Is the CCSD density matrix that of any state? 1,2-azaborine (C₄H₆BN) with C2–H4 at 1.3 Å, (8e, 8o)

The model geometry is planar Cs, with these bond lengths in Å: B–N 1.42; B–C4 1.51; C1–N 1.35; C1–C2 1.36; C2–C3 1.41; C3–C4 1.36; B–H1 1.17; N–H2 1.01; C1–H3 1.08; C2–H4 1.08; C3–H5 1.08; C4–H6 1.08. Angles: C4–B–N 115°, C1–N–B 123°, C3–C4–B 119°, H1–B–N 119°, H2–N–B 121°, H6–C4–B 123°, H3–C1–N 118°, H5–C3–C4 121°, H4–C2–C1 120°. From there C2–H4 is set to 1.3 Å, the pieces moving rigidly. H is the Coulomb Hamiltonian of 8 electrons in the 8 natural orbitals of a ¹A′ CASSCF/6-31G solution, with 17 inner orbitals (17 a′) kept full. This finite model is defined by its integrals in double precision, and its lower bounds say nothing about the continuum.

Orbitals (Cs labels; main atomic weights):
1 (a″): π(B–N, C1–N); N 2p 64%, B 2p 15%
2 (a′): σ(C2–H4); H4 1s 46%, C2 2p 40%
3 (a″): π(C2–C3, C3–C4); C2 2p 38%, C3 2p 34%
4 (a″): π(C–C, B–C); C4 2p 35%, C1 2p 29%, C2 2p 14%
5 (a″): π*(C–N, C–C); C1 2p 34%, C4 2p 30%, C3 2p 16%
6 (a″): π*(C1–C2, C2–C3); C2 2p 37%, C3 2p 35%
7 (a′): σ*(C2–H4); H4 1s 53%, C2 2p 30%
8 (a″): π*(B–N, B–C4); B 2p 54%, N 2p 14%, non-valence 16%

The determinant Φ with occupations |22220000⟩ lies at −234.0220 hartree. E is H's lowest singlet eigenvalue, in millihartree (mEh) from there, and −E will be called the correlation energy. Which positivity conditions do the CCSD moments break, and does that take the CCSD energy below E?

Energy bounds are rounded outwards (lower ones down, upper ones up), and the Hartree–Fock, MP2, CCSD and CCSD(T) energies towards E. The bounds' gaps, and the percentages that follow, come from the printed numbers.

⟨H⟩ is linear in the one- and two-electron density matrices (the moments), so its minimum under conditions that every state obeys is a lower bound, here certified in interval arithmetic. The minimizing moments are called the optimum. With annihilators a, occupations n = a†a and their total N, ⟨B†B⟩ ≥ 0 for any linear combination B of monomials aa (D), a†a† (Q) or a†a (G). For aaa (T1) or a†aa (T2), the three-electron terms cancel in ⟨B†B + BB†⟩ ≥ 0. The moments are spin-invariant, and obey the sum rules ⟨X(N − 8)⟩ = ⟨XS_z⟩ = 0 for X = 1 or a†a.

Full CI (924 ¹A′ functions) gives a state Ψ with the leading weights |22220000⟩ 0.891, |22111100⟩ 0.025, |22202000⟩ 0.025, |20220020⟩ 0.015, |22020200⟩ 0.0081, |02220002⟩ 0.0040. Ψ proves E ≤ −94.672 and is numerically exact, so a lower bound's gap to that is its own slack. MP2, CCSD (iterated from the CISD amplitudes) and CCSD(T) are floating-point values for the same H, on the restricted Hartree–Fock solution that Φ relaxes to. Its HOMO–LUMO gap is 0.47 hartree. In mEh from Φ, it lies at −0.461, MP2 at −58.548, CCSD at −93.789 and CCSD(T) at −94.444.

The CCSD moments are symmetrized matrix elements between its left (Λ) and right states. They obey the sum rules and give its energy, but since the two states differ, squares need not be positive. Like the optima, they are uncertified. In this selection, n with no arrow counts both spins, and S is an orbital's spin.
rounded mean of | Ψ | CCSD | DQG+T1+T2 | DQG
n₁ | 1.972 | 1.973 | 1.972 | 1.964
n₂ | 1.963 | 1.963 | 1.963 | 1.960
n₃ | 1.936 | 1.938 | 1.935 | 1.928
n₄ | 1.902 | 1.903 | 1.901 | 1.892
n₅ | 0.104 | 0.102 | 0.105 | 0.113
n₆ | 0.062 | 0.060 | 0.062 | 0.071
n₇ | 0.037 | 0.037 | 0.037 | 0.041
n₈ | 0.024 | 0.023 | 0.024 | 0.031
a†₅↑a†₅↓a₄↓a₄↑ | −0.157 | −0.158 | −0.157 | −0.157
a†₇↑a†₇↓a₂↓a₂↑ | −0.126 | −0.126 | −0.127 | −0.130
a†₆↑a†₆↓a₃↓a₃↑ | −0.093 | −0.094 | −0.093 | −0.116
S₅·S₆ | −0.015 | −0.015 | −0.015 | −0.009
S₃·S₄ | −0.014 | −0.014 | −0.014 | −0.007

An eigenvalue is the least value of a condition's mean square over B with coefficients of norm 1. For the CCSD moments:
condition | eigenvalue | its operator B
D | −0.00027 | 0.71 a₆↓a₆↑ + 0.41 a₆↓a₅↑ − 0.41 a₆↑a₅↓ − 0.20 a₇↓a₇↑ − 0.19 a₅↓a₅↑ + …
Q | −0.00026 | 0.67 a†₃↑a†₄↓ − 0.67 a†₃↓a†₄↑ − 0.15 a†₂↑a†₂↓ − 0.12 a†₁↑a†₃↓ + 0.12 a†₁↓a†₃↑ + …
G | −0.00028 | 0.65 a†₃↑a₆↑ + 0.65 a†₃↓a₆↓ − 0.22 a†₂↑a₇↑ − 0.22 a†₂↓a₇↓ − 0.12 a†₁↑a₆↑ + …
T1 | −0.00001 | 0.30 a₆↓a₆↑a₃↑ − 0.29 a₅↑a₄↓a₄↑ − 0.26 a₆↑a₅↓a₃↑ + 0.26 a₅↓a₅↑a₄↑ + 0.23 a₈↑a₄↑a₃↓ + …
T2 | −0.00046 | 0.35 n₅↓a₅↑ + 0.31 n₆↓a₅↑ + 0.30 a†₃↓a₆↑a₄↓ + 0.28 n₈↓a₅↑ + 0.20 n₆↑a₅↑ + …

CCSD violates D, for example on orbitals 1 [π(B–N, C1–N)], 3 [π(C2–C3, C3–C4)], 4 [π(C–C, B–C)], 5 [π*(C–N, C–C)] and 6 [π*(C1–C2, C2–C3)]. Take B₁ = a₄↑a₁↑, B₂ = a₄↑a₃↑ and B₃ = a₆↑a₅↑.
rounded mean of | Ψ | CCSD
B₁†B₁ = n₁↑n₄↑ | 0.93819 | 0.93870
B₂†B₂ = n₃↑n₄↑ | 0.92285 | 0.92305
B₃†B₃ = n₅↑n₆↑ | 0.00383 | 0.00232
B₁†B₂ = n₄↑a†₁↑a₃↑ | 0.00074 | 0.00089
B₁†B₃ = a†₁↑a†₄↑a₆↑a₅↑ | −0.01104 | −0.00929
B₂†B₃ = a†₃↑a†₄↑a₆↑a₅↑ | −0.04667 | −0.04581
For B = B₁ + 4B₂ + 76B₃, the last column gives ⟨B†B⟩ = 0.93870 + 16×0.92305 + 5776×0.00232 + 8×0.00089 − 152×0.00929 − 608×0.04581 = −0.14962, against 7.77835 in Ψ.

CCSD violates Q, for example on orbitals 3 [π(C2–C3, C3–C4)], 4 [π(C–C, B–C)], 5 [π*(C–N, C–C)], 6 [π*(C1–C2, C2–C3)] and 8 [π*(B–N, B–C4)]. Take B₁ = a†₅↑a†₈↑, B₂ = a†₅↑a†₆↑ and B₃ = a†₃↑a†₄↑.
rounded mean of | Ψ | CCSD
B₁†B₁ = (1−n₅↑)(1−n₈↑) = 1 − n₅↑ − n₈↑ + n₅↑n₈↑ | 0.93693 | 0.93760
B₂†B₂ = (1−n₅↑)(1−n₆↑) = 1 − n₅↑ − n₆↑ + n₅↑n₆↑ | 0.92095 | 0.92114
B₃†B₃ = (1−n₃↑)(1−n₄↑) = 1 − n₃↑ − n₄↑ + n₃↑n₄↑ | 0.00381 | 0.00237
B₁†B₂ = −(1 − n₅↑)a†₆↑a₈↑ | −0.00081 | −0.00079
B₁†B₃ = a₈↑a₅↑a†₃↑a†₄↑ = a†₃↑a†₄↑a₈↑a₅↑ | 0.01251 | 0.01136
B₂†B₃ = a₆↑a₅↑a†₃↑a†₄↑ = a†₃↑a†₄↑a₆↑a₅↑ | −0.04667 | −0.04581
For B = B₁ − 3B₂ − 61B₃, the last column gives ⟨B†B⟩ = 0.93760 + 9×0.92114 + 3721×0.00237 + 6×0.00079 − 122×0.01136 − 366×0.04581 = −0.10101, against 4.79991 in Ψ.

The lower bounds L are:
conditions | L | gap over −E | seconds
DQ | −795.077 | 740% | 0.2
DQG | −107.274 | 13% | 0.4
DQG+T1 | −97.654 | 3.1% | 0.9
DQG+T1+T2 | −95.034 | 0.38% | 6.4
Each comes with an identity ⟨H⟩ − L = a sum of squares, which holds for any moments that obey the sum rules. Split by condition, the certificates found give, in mEh:
certificate | moments | D | Q | G | T1 | T2 | rounding | ⟨H⟩ − L
DQ | Ψ | 356.823 | 343.581 | – | – | – | 0.001 | 700.405
DQ | CCSD | 357.312 | 343.976 | – | – | – | 0.000 | 701.288
DQG | Ψ | 2.141 | 2.276 | 8.183 | – | – | 0.002 | 12.602
DQG | CCSD | 2.175 | 2.310 | 8.999 | – | – | 0.001 | 13.485
DQG+T1 | Ψ | 0.133 | 0.099 | 1.070 | 1.679 | – | 0.001 | 2.982
DQG+T1 | CCSD | 0.133 | 0.138 | 1.688 | 1.905 | – | 0.001 | 3.865
DQG+T1+T2 | Ψ | 0.012 | 0.022 | 0.095 | 0.017 | 0.215 | 0.001 | 0.362
DQG+T1+T2 | CCSD | 0.020 | 0.041 | 0.268 | 0.025 | 0.892 | −0.001 | 1.245

CCSD is at least 0.883 mEh above E (about 0.93% of −E), although no state has its moments. CCSD(T) is at least 0.228 mEh above E (about 0.24% of −E). MP2 is at least 36.124 mEh above E (about 38% of −E).